Ground-state bootstrap of a pair of quartic oscillators

On the whole of ℝ², with ħ = 1, H = 0.5p_x² + 0.25p_y² + V and
  V = 0.5(x⁴ + y⁴) + x²y².
Bound the ground energy E₀ on both sides.

Bounds, including derived ones, are rounded outwards (lower ones down, upper ones up). Widths, growth factors and percentages come from the printed numbers, and keep two significant digits.

Expanded, V = 0.5x⁴ + x²y² + 0.5y⁴. The ground state is invariant under y → −y and x → −x. The partial derivatives of V are
  V_x = 2x³ + 2xy²
  V_y = 2x²y + 2y³
Stationarity, ⟨[H, O]⟩ = 0, gives
  O = xp_x: ⟨p_x²⟩ = 2⟨x⁴⟩ + 2⟨x²y²⟩
  O = yp_y: ⟨p_y²⟩ = 4⟨x²y²⟩ + 4⟨y⁴⟩
So E₀ = ⟨ε⟩, with ε = 1.5x⁴ + 3x²y² + 1.5y⁴.

Every state has ⟨O†O⟩ ≥ 0, and the ground state also has ⟨O†[H, O]⟩ ≥ 0, as O cannot lower its energy. For O = ∂_x + W, with a polynomial W, these are ⟨P⟩ ≥ 0 and ⟨N⟩ ≥ 0, where
  P = xV_x + W² − W_x, N = ½V_xx − 2WV_x + 0.5W_x² + 0.25W_y², and likewise in the other variables, with their own ⟨p²⟩ from above as the first term of P.

From below:
  O = ∂_x + 1.2x: P₁ = 2x⁴ + 2x²y² + 1.44x² − 1.2
  O = ∂_y + 1.7y: P₂ = 4x²y² + 4y⁴ + 2.89y² − 1.7
  ε − 0.5P₁ − 0.25P₂ = 0.5x⁴ + x²y² + 0.5y⁴ − 0.72x² − 0.7225y² + 1.025
This equals 0.756 + 0.02x²y² + vᵀGv, where the positive pivots of G's Gaussian elimination show that it is a sum of squares:
  v = (y², x², 1), G = [0.5, 0.49, −0.36125; 0.49, 0.5, −0.36; −0.36125, −0.36, 0.269], pivots ≈ 0.50, 0.020, 0.0062
Hence E₀ ≥ 0.756.

From above:
  O = ∂_x + 2x: N₃ = −8x⁴ − 8x²y² + 3x² + y² + 2
  O = ∂_y + 2.5y: N₄ = −10x²y² − 10y⁴ + x² + 3y² + 1.5625
  −ε − 0.26N₃ − 0.19N₄ = 0.58x⁴ + 0.98x²y² + 0.4y⁴ − 0.97x² − 0.83y² − 0.816875
This equals −1.26 + 0.05x²y² + vᵀGv:
  v = (y², x², 1), G = [0.4, 0.465, −0.415; 0.465, 0.58, −0.485; −0.415, −0.485, 0.443125], pivots ≈ 0.40, 0.039, 0.012
Hence E₀ ≤ 1.26.

From below:
  O = ∂_x + 0.97x + 0.406x³ + 0.477xy²: P₅ = 0.164836x⁶ + 0.387324x⁴y² + 0.227529x²y⁴ + 2.78764x⁴ + 2.92538x²y² − 0.2771x² − 0.477y² − 0.97
  O = ∂_x + 0.967x + 0.397x³ + 0.525xy²: N₆ = −1.588x⁶ − 3.688x⁴y² − 2.1x²y⁴ − 3.1587595x⁴ − 2.9671x²y² + 0.1378125y⁴ + 4.151697x² + 1.507675y² + 0.4675445
  O = ∂_y + 1.36y + 0.503x²y + 0.603y³: P₇ = 0.253009x⁴y² + 0.606618x²y⁴ + 0.363609y⁶ + 5.36816x²y² + 5.64016y⁴ − 0.503x² + 0.0406y² − 1.36
  O = ∂_y + 1.35y + 0.452x²y + 0.632y³: N₈ = −1.808x⁴y² − 4.336x²y⁴ − 2.528y⁶ + 0.051076x⁴ − 4.562896x²y² − 4.501296y⁴ + 1.3051x² + 4.2798y² + 0.455625
  ε − 0.609P₅ − 0.0634N₆ − 0.298P₇ − 0.0431N₈ = 0.000294076x⁶ + 0.000467002x⁴y² + 0.000684275x²y⁴ + 0.000601318y⁶ + 0.0003912167x⁴ + 0.0035068576x²y² + 0.0045008651y⁴ − 0.0008194998x² − 0.001651775y² + 0.9467302412
This equals 0.946 + 0.000601318y⁶ + 0.002x²y² + Σ vᵀGv:
  v = (y², x², 1), G = [0.0045008651, 0.0007534288, −0.0008258875; 0.0007534288, 0.0003912167, −0.0004097499; −0.0008258875, −0.0004097499, 0.0007302412], pivots ≈ 0.0045, 2.7×10⁻⁴, 3.0×10⁻⁴
  v = (xy², x³), G = [0.000684275, 0.000233501; 0.000233501, 0.000294076], pivots ≈ 6.8×10⁻⁴, 2.1×10⁻⁴
Hence E₀ ≥ 0.946.

Give weight 1 to x and y and weight 2 to each momentum. Both conditions, for all O up to a total weight, and stationarity, for products of two such O, form a semidefinite program in the moments. Its least and greatest ⟨H⟩ bound E₀, and its duals are checked exactly. The width between the bounds is relative to the zero-point energy, E₀ − min V ≈ 0.953.

constraints | free moments | lower | upper | width | seconds
⟨V⟩ with position moments only | 5 | 0 | none | — | 0.03
weight 2, without ⟨O†[H, O]⟩ ≥ 0 | 5 | 0.765 | none | — | 0.02
weight 2 (8 operators) | 5 | 0.765 | 1.230 | 0.49 | 0.05
weight 3 (16 operators) | 10 | 0.9512 | 0.973 | 0.023 | 0.07
weight 4 (30 operators) | 16 | 0.9529498 | 0.95309 | 1.5×10⁻⁴ | 0.1
weight 5 (50 operators) | 25 | 0.952951833 | 0.95295204 | 2.2×10⁻⁷ | 0.2

Trial states give E₀ ≤ 0.9564 (Hartree product) and E₀ ≤ 0.952951844 (44 oscillator states a variable). The bootstrap's upper bound passes the first at weight 4.

With constraints left out at weight 4, each bound's distance from the opposite end of the best interval, [0.952951833, 0.952951844], grows by the factor in brackets:

restriction | lower | upper
no O above weight 2 mixes variables | 0.9480 (×2400) | 0.969 (×120)
⟨O†O⟩ only without momenta | 0.863 (×44000) | 0.9599 (×50)
⟨O†O⟩ only to weight 3 | 0.95204 (×450) | 0.9581 (×37)
no O of weight 4 acts on x | 0.9517 (×610) | 0.9622 (×67)
no O of weight 4 acts on y | 0.95261 (×170) | 0.967 (×100)

The same constraints bound other means. The further columns are uncertified.

mean of | certified at weight 4 | a loose optimum at weight 2, without ⟨O†[H, O]⟩ ≥ 0 | Hartree product state
x² | [0.33315, 0.33329] | 0.42 | 0.33
y² | [0.25123, 0.25136] | 0.30 | 0.25
x²y² | [0.07722, 0.07731] | 0.070 | 0.082
x⁴ | [0.30527, 0.30540] | 0.23 | 0.30
p_x² | [0.76516, 0.76527] | 0.60 | 0.77

O = y − 0.04x²y − 0.07y³ has zero mean, ⟨O[H, O]⟩ ≤ 0.2196 and ⟨O²⟩ ≥ 0.2218, so E₁ − E₀ ≤ 0.991 (diagonalization gives 0.989). The variance of y is at least 0.251, so the dipole sum rule makes its polarizability at least 8 × 0.251² ≥ 0.504. A Gaussian with variances 0.32 and 0.24 gives E₀ ≤ 0.9679, above the best upper bound by 1.6% of the zero-point energy.